Deep tunnelling of CD₃ in bromoethane

The CD₃ group of bromoethane (SMILES CCBr) turns about its C–C bond. In cm⁻¹, on 2π-periodic functions,

H = −3.22 d²/dφ² + V, V = 1325(1 − cos 3φ)/2 + 7(1 − cos 6φ)/2.

V was fitted to MP2/def2-TZVPP energies along a relaxed scan, and F = 3.22 comes from the reduced moment of inertia; the rounded numbers define H.

The ground state, of energy E₀, has period 2π/3. The lowest level whose state gains a phase exp(2πi/3) over that angle lies higher by δ. Bound δ without subtracting two energies. All claims are about this model, not about experiment.

Bounds on E₀, δ and the integrals M and R are rounded outwards (lower ones down, upper ones up), but the tabulated q± and ψ± to the nearest. Ratios, percentages and bounds on δ come from the printed numbers.

Put θ = 3φ, let ψ be the ground state, and write M = ∫ψ² dθ and R = ∫ψ⁻² dθ over one period. Write the other state as fψ, with f(θ + 2π) = exp(2πi/3)f(θ). Then δ = min 28.98∫ψ²|f′|²/∫ψ²|f|². Over any period f changes by √3|f|, so by Cauchy–Schwarz 3|f|² ≤ R∫ψ²|f′|², and δ ≥ 86.94/(MR). Since 4·7 < 1325, V rises all the way from θ = 0 to π, and ψ falls. Now try f = 1 + (exp(2πi/3) − 1)t, with t(θ) = R⁻¹∫₀^θ ψ⁻². It has |f|² = 1 − 3t(1 − t), and ψ²t ≤ θ/R up to π, so ∫ψ²|f|² ≥ M − 3π²/R and δ ≤ 86.94/(MR − 3π²).

A rough E₀ is enough. With c = cos θ, exp(3.3c) has local energy 353.9078 − 566.866c + 308.5922c² ≥ 93.5, which is Barta's lower bound. The state cos^12(θ/2) has ⟨c⟩ = 12/13 and energy 28.98·12²/92 + 1325/26 + 7·25/(13·14) ≈ 45.36 + 50.96 + 0.96. So 93.5 ≤ E₀ ≤ 97.3.

Start at the barrier top with ψ = 1, ψ′ = 0, and follow ψ″ = qψ, q = (V − E₀)/28.98, into the well. By Sturm's comparison a larger q makes ψ larger. On 8 steps of 22.5°, use q₊ = (max V − 93.5)/28.98 or q₋ = (min V − 97.3)/28.98, with values of ψ± at each step's end:

θ | V | q₋ | q₊ | ψ₋ | ψ₊
180° to 157.5° | 1325.0 to 1275.6 | 40.66 | 42.49 | 6.16 | 6.51
157.5° to 135° | 1275.6 to 1134.5 | 35.79 | 40.79 | 66.2 | 80.2
135° to 112.5° | 1134.5 to 922.0 | 28.46 | 35.92 | 570 | 872
112.5° to 90° | 922.0 to 669.5 | 19.74 | 28.59 | 3580 | 7540
90° to 67.5° | 669.5 to 414.9 | 10.96 | 19.88 | 15300 | 47700
67.5° to 45° | 414.9 to 197.5 | 3.459 | 11.09 | 41700 | 205000
45° to 22.5° | 197.5 to 51.5 | −1.582 | 3.590 | 70200 | 563000
22.5° to 0° | 51.5 to 0.0 | −3.357 | −1.451 | held | 961000

The first entries are cosh(6.376π/8) and cosh(6.519π/8). ψ₋ is held constant from the step on which it would turn down, since the true ψ keeps rising. Integrating exactly, M ≤ 2∫ψ₊² ≤ 6.11×10¹¹ and R ≤ 2∫ψ₋⁻² ≤ 0.3138, which already proves δ ≥ 4.53×10⁻¹⁰ cm⁻¹. The table refines the steps, and its starred rows use 97.051 ≤ E₀ ≤ 97.054, from 13 plane waves and a Schur complement.

steps | M | R | δ | upper/lower | time
8 | [7.17×10⁹, 6.11×10¹¹] | [0.3068, 0.3138] | [4.53×10⁻¹⁰, 3.96×10⁻⁸] | 87 | 1 ms
20 | [2.95×10¹⁰, 1.83×10¹¹] | [0.3069, 0.3088] | [1.53×10⁻⁹, 9.61×10⁻⁹] | 6.3 | 2 ms
100 | [5.99×10¹⁰, 9.27×10¹⁰] | [0.30719, 0.30788] | [3.04×10⁻⁹, 4.73×10⁻⁹] | 1.56 | 10 ms
500 | [6.88×10¹⁰, 8.08×10¹⁰] | [0.30726, 0.30779] | [3.49×10⁻⁹, 4.12×10⁻⁹] | 1.18 | 40 ms
2500 | [7.08×10¹⁰, 7.86×10¹⁰] | [0.30728, 0.30777] | [3.59×10⁻⁹, 4.00×10⁻⁹] | 1.11 | 200 ms
2500* | [7.122×10¹⁰, 7.222×10¹⁰] | [0.3077280, 0.3077364] | [3.911×10⁻⁹, 3.967×10⁻⁹] | 1.014 | 200 ms
20000* | [7.165×10¹⁰, 7.179×10¹⁰] | [0.3077315, 0.3077329] | [3.9353×10⁻⁹, 3.9431×10⁻⁹] | 1.0020 | 1.4 s

At 2500 steps the rough E₀ accounts for 87% of ln(upper/lower). In the end E₀ is known to 0.003 cm⁻¹ and δ to 7.8×10⁻¹², or 0.20% of itself; subtraction would need both levels to 14 digits (uncertified, it gives 3.9394×10⁻⁹). Half a tunnelling period of the CD₃ group in bromoethane is about 0.0042 s. Mathieu's deep-well formula 173.88·√(2/π)·s^(3/4)·exp(−4√s), with s = 1325/28.98 ≈ 45.7212 and the term 7(1 − cos 6φ)/2 ignored, gives 4.37×10⁻⁹, or 1.11 times the lower bound.

Gaps and ratios use the printed bounds unless stated. Intermediate decimals and uncertified values are each rounded from full precision. The final bounds are the row with 20000 steps, and the worked staircase is the first row.